Binary alloy on the compressed body-centred tetragonal lattice, with V₁, V₂, V₄, W₁ and W₂

The infinite compressed body-centred tetragonal lattice consists of the integer points (x, y, z) with all three coordinates even or all odd, with metric R² = 2x² + 2y² + z². Each site has an occupation n = 0 or 1, and H = Σ V nᵢnⱼ + Σ W nᵢnⱼnₖ, counting each pair once, with couplings labelled by symmetry class. A solute atom has n = 1, and a host atom n = 0. W₁ acts on every image of the triangle (0,0,0), (1,1,1), (0,0,2) (4 per site). W₂ acts on every image of the triangle (0,0,0), (2,0,0), (1,1,1) (8 per site).

class | R² | example | pairs per site
1 | 4 | (0,0,0) to (0,0,2) | 1
2 | 5 | (0,0,0) to (1,1,1) | 4
4 | 12 | (0,0,0) to (2,0,2) | 4

Bound the least energy per site E₀ at each concentration θ from 0 to 1/2, for (V₁, V₂, V₄, W₁, W₂) = (5, 2, 2, 1, 2).

With spatial averages θ = ⟨n⟩, P = ⟨nᵢnⱼ⟩ and T = ⟨nᵢnⱼnₖ⟩, the energy per site is E = V₁P₁ + 4V₂P₂ + 4V₄P₄ + 4W₁T₁ + 8W₂T₂. An inequality that holds in every state of a small cluster can be averaged over all the cluster's symmetry images. That makes it a linear constraint on these moments in any configuration, periodic or not. Below, a, b, c, … are the values on a cluster's sites, in order, and brackets give the classes of their pairs. Coexisting domains of two structures attain the chord between their points (θ, E). Kanamori's method proves a chord to be E₀ by writing E minus the chord as a sum of nonnegative terms.

For (5, 2, 2, 1, 2), E = 5P₁ + 8P₂ + 8P₄ + 4T₁ + 16T₂. A search of periodic cells suggests these structures, with moments (θ, P₁, P₂, P₄, T₁, T₂):
I: the pure host; (0, 0, 0, 0, 0, 0); E = 0
II: solute atoms only where z ≡ 0 mod 3 (3-site cell, space group I4/mmm); (1/3, 0, 0, 0, 0, 0); E = 0
III: solute atoms only at (0,0,−2), (0,0,0), (1,1,1), (1,3,1), (0,0,4), (0,2,4), with periods (2,2,0), (2,−2,0), (1,1,7) (14-site cell, space group Cmmm); (3/7, 1/14, 1/7, 0, 0, 1/14); E = 37/14
IV: solute atoms only where 3x + 3y + 2z ≡ 0, 2, 6 mod 12 (6-site cell, space group Amm2); (1/2, 1/6, 1/6, 1/6, 0, 1/12); E = 29/6

Chord I–II is exact, as E = 5P₁ + 8P₂ + 8P₄ + 4T₁ + 16T₂ ≥ 0.
On the triangle a (0,0,0), b (1,1,1), c (2,0,2) [ab, bc in class 2; ac in 4], the integer N = a+b+c has ⟨N⟩ = 3θ and ⟨N²⟩ = 3θ + 4P₂ + 2P₄, so (N−1)(N−2) ≥ 0 gives L₁ = 1 − 3θ + 2P₂ + P₄ ≥ 0.
On the 5-site cluster a (0,0,0), b (2,0,0), c (1,−1,1), d (1,1,1), e (0,0,2), add these lines, whose means follow the arrows:
  −(c + d) − 2(b + e) → −6θ
  bc + bd + ce + de − (ac + ad) → 2P₂
  2be → 2P₄
  ace + ade → 2T₁
  2acd + abc + abd → 4T₂
Over 2⁵ states the least sum is −2, so L₂ = 1 − 3θ + P₂ + P₄ + T₁ + 2T₂ ≥ 0.
On the octahedron a (0,0,0), b (2,0,0), c (1,−1,1), d (1,1,1), e (0,0,2), f (2,0,2), add:
  −2(c + d) − 8(a + b + e + f) → −36θ
  4(ae + bf) → 8P₁
  ac + ad + bc + bd + ce + cf + de + df → 8P₂
  4(af + be) → 8P₄
  4(ab + ef) − 8cd → 0, in a further class 3, with R² = 8
  6(acd + bcd + cde + cdf) → 24T₂
Over 2⁶ states the least sum is −12, so L₃ = 3 − 9θ + 2P₁ + 2P₂ + 2P₄ + 6T₂ ≥ 0.
Chord II–III is exact, as E − ((111/4)θ − 37/4) = (5/4)L₁ + (1/2)L₂ + (5/2)L₃ + (5/4)P₄ + (7/2)T₁ ≥ 0.
On the sites of L₃, add:
  −2(a + b + e + f) → −8θ
  ae + bf → 2P₁
  af + be → 2P₄
  ab + ef − 2cd → 0, in class 3
  acd + bcd + cde + cdf → 4T₂
Over 2⁶ states the least sum is −3, so L₄ = 3 − 8θ + 2P₁ + 2P₄ + 4T₂ ≥ 0.
Chord III–IV is exact, as E − ((92/3)θ − 21/2) = (5/3)L₁ + (4/3)L₂ + (5/3)L₃ + (5/6)L₄ + (8/3)T₁ ≥ 0.

The formation energies E − 41θ are −41/3 (II), −209/14 (III) and −47/3 (IV). A linear program at fixed θ also bounds E₀, starting from the range that the one-site moment leaves each term alone (Fréchet's inequalities). The table gives its bound at the θ of II, III and IV as larger clusters are admitted, and the worst gap there, relative to the 83/27 by which II beats a random arrangement with the same θ, which has E = 83/27.

θ | 1/3 | 3/7 | 1/2 | gap
each term alone (Fréchet) | 0 | 0 | 0 | 157%
plus L on ≤ 3 sites | 0 | 8/7 | 2 | 92%
plus L on ≤ 5 sites | 0 | 12/7 | 3 | 60%
plus L on ≤ 6 sites | 0 | 37/14 | 29/6 | 0

The searches whose results were kept took 0.3 s, with candidate clusters and inequalities already listed.